The magnetization curve of the spin-(1, ½) XXZ sawtooth chain with single-ion anisotropy

Each cell n ∈ ℤ has spins aₙ and bₙ of lengths 1 and ½ (ħ = 1), and

H = H₀ − h Sᶻ_total, with H₀ = Σₙ [aˣₙbˣₙ + aʸₙbʸₙ + bˣₙaˣₙ₊₁ + bʸₙaʸₙ₊₁ + 3 (aᶻₙbᶻₙ + bᶻₙaᶻₙ₊₁) + 0.5 (aˣₙaˣₙ₊₁ + aʸₙaʸₙ₊₁) + 1.5 aᶻₙaᶻₙ₊₁ + (aᶻₙ)²].

Bound M, the ground state's Sᶻ per cell, for h ≥ 0.

Bounds on energies, M and h are rounded outwards (lower ones down, upper ones up). Widths come from the printed bounds.

Let e(h) be the ground-state energy per cell. At h = 4.5, the translates of

K = 0.75 (aˣ₁bˣ₁ + aʸ₁bʸ₁) + 0.25 (aˣ₂bˣ₂ + aʸ₂bʸ₂) + bˣ₁aˣ₂ + bʸ₁aʸ₂ + 2.25 aᶻ₁bᶻ₁ + 0.75 aᶻ₂bᶻ₂ + 3 bᶻ₁aᶻ₂ + 0.5 (aˣ₁aˣ₂ + aʸ₁aʸ₂) + 1.5 aᶻ₁aᶻ₂ + 0.5 (aᶻ₁)² + 0.5 (aᶻ₂)² − 1.75 aᶻ₁ − 2.75 aᶻ₂ − 3.75 bᶻ₁ − 0.75 bᶻ₂

add up to H. The lowest sectors of K begin at −3.278 for total Sᶻ = 0 (10 states), −3.367 for 1 (8), −3.334 for 2 (4) and −1.25 for 3 (1). So e(4.5) ≥ −3.367.

Below, L ≤ e comes in the same way from clusters of up to nine spins, with optimized weights. These are separate certificates, which are not printed, and L(4.5) = −3.1815 improves on the bound from K. A matrix-product state with ⟨H₀⟩ ≤ ε and magnetization m (both rounded safely) gives e ≤ U = ε − hm, rounded up. Reversing all spins shows that M ≥ 0 for h > 0. A ground state at h is a trial state at h′, so (h′ − h)M ≤ U(h) − L(h′), and the best h′ on each side gives the last column. A cluster certificate proves M = 1.5 for h > 8.001.

h | ε | m | U | L | proved M
0 | −1.529 | 0 | −1.529 | −1.565 | within ±0.11
0.75 | −1.4451 | 0.1666 | −1.57 | −1.606 | 0.006 to 0.24
1.5 | −1.2979 | 0.2786 | −1.7158 | −1.748 | 0.14 to 0.46
2.25 | −0.9273 | 0.5 | −2.0523 | −2.0559 | 0.405 to 0.502
3 | −0.9273 | 0.5 | −2.4273 | −2.4297 | 0.4952 to 0.5028
3.75 | −0.9273 | 0.5 | −2.8023 | −2.8048 | 0.4976 to 0.5056
4.5 | −0.9273 | 0.5 | −3.1773 | −3.1815 | 0.49 to 0.72
5.25 | 0.3838 | 0.7765 | −3.6928 | −3.717 | 0.68 to 0.86
6 | 1.6722 | 1 | −4.3278 | −4.3332 | 0.81 to 1.02
6.75 | 1.6722 | 1 | −5.0778 | −5.0864 | 0.992 to 1.070
7.5 | 2.8421 | 1.1613 | −5.8676 | −5.88 | 1.04 to 1.35
8.25 | 5.5 | 1.5 | −6.875 | −6.875 | 1.5

The trial energy −0.9273 − 0.5h exceeds L(2.25) by at most 0.0036 and L(4.5) by at most 0.0042, so 0.5 − 0.0036/(h − 2.25) ≤ M ≤ 0.5 + 0.0042/(4.5 − h) in between. For 2.8125 ≤ h ≤ 3.9375, this keeps M within 0.493 to 0.508, where 1/2 is 1/3 of saturation. The trial state at h = 2.25 has, averaged over n, ⟨aᶻₙ⟩ = 0.705, ⟨bᶻₙ⟩ = −0.205, ⟨aˣₙbˣₙ + aʸₙbʸₙ⟩ = −0.354, ⟨bˣₙaˣₙ₊₁ + bʸₙaʸₙ₊₁⟩ = −0.354, ⟨aᶻₙbᶻₙ⟩ = −0.302, ⟨bᶻₙaᶻₙ₊₁⟩ = −0.302, ⟨aˣₙaˣₙ₊₁ + aʸₙaʸₙ₊₁⟩ = 0.129, ⟨aᶻₙaᶻₙ₊₁⟩ = 0.425 and ⟨(aᶻₙ)²⟩ = 0.892.

The trial energy 1.6722 − h exceeds L(6) by at most 0.0054 and L(6.75) by at most 0.0086, so 1 − 0.0054/(h − 6) ≤ M ≤ 1 + 0.0086/(6.75 − h) in between. For 6.1875 ≤ h ≤ 6.5625, this keeps M within 0.971 to 1.046, where 1 is 2/3 of saturation. The trial state at h = 6 has, averaged over n, ⟨aᶻₙ⟩ = 0.608, ⟨bᶻₙ⟩ = 0.392, ⟨aˣₙbˣₙ + aʸₙbʸₙ⟩ = −0.176, ⟨bˣₙaˣₙ₊₁ + bʸₙaʸₙ₊₁⟩ = −0.176, ⟨aᶻₙbᶻₙ⟩ = 0.197, ⟨bᶻₙaᶻₙ₊₁⟩ = 0.197, ⟨aˣₙaˣₙ₊₁ + aʸₙaʸₙ₊₁⟩ = −0.201, ⟨aᶻₙaᶻₙ₊₁⟩ = 0.224 and ⟨(aᶻₙ)²⟩ = 0.608.

At h = 3.75, the rows 2.25 and 4.5 give (−2.0559 + 2.8023)/1.5 ≤ M ≤ (−2.8023 + 3.1815)/0.75. That interval depends on the cluster (a run of sites in the order a₁, b₁, a₂, …) as follows. The row a₁…b₂ beats the −3.367 of K on the same cluster, because K has simple weights in place of the optimal ones.

best of up to three clusters of each length, by the sum of both L | L(2.25) | L(4.5) | M(3.75) | width, as a part of saturation | time
a₁b₁a₂ | −2.273 | −3.44301 | 0.35 to 0.86 | 34% | 0.06 s
a₁…b₂ | −2.23 | −3.308 | 0.38 to 0.68 | 20% | 0.1 s
a₁…a₃ | −2.076 | −3.249 | 0.48 to 0.60 | 8.0% | 0.2 s
a₁…b₃ | −2.074 | −3.211 | 0.485 to 0.545 | 4.0% | 0.5 s
a₁…a₄ | −2.0589 | −3.1869 | 0.495 to 0.513 | 1.2% | 1 s
a₁…b₄ | −2.0589 | −3.1854 | 0.495 to 0.511 | 1.1% | 4 s
first table (up to 9 spins) | −2.0559 | −3.1815 | 0.4976 to 0.5056 | 0.53% | 11 s

The rounded table can't prove an exactly flat plateau, but it limits how wide one can be. A state of magnetization M has ⟨H₀⟩ ≥ L + hM for every row of the first table. To be a ground state it must lie at or below every trial energy, which is possible only between the fields listed here for chosen values of M.

M | ⟨H₀⟩ ≥ | lowest h | highest h
0 | −1.565 | 0 | (−1.4451 + 1.565)/0.1666 ≤ 0.72
1/2 | −0.9297 | (−0.9297 + 1.2979)/(0.5 − 0.2786) ≥ 1.66 | (0.3838 + 0.9297)/(0.7765 − 0.5) ≤ 4.76
1 | 1.6668 | (1.6668 − 0.3838)/(1 − 0.7765) ≥ 5.74 | (2.8421 − 1.6668)/(1.1613 − 1) ≤ 7.29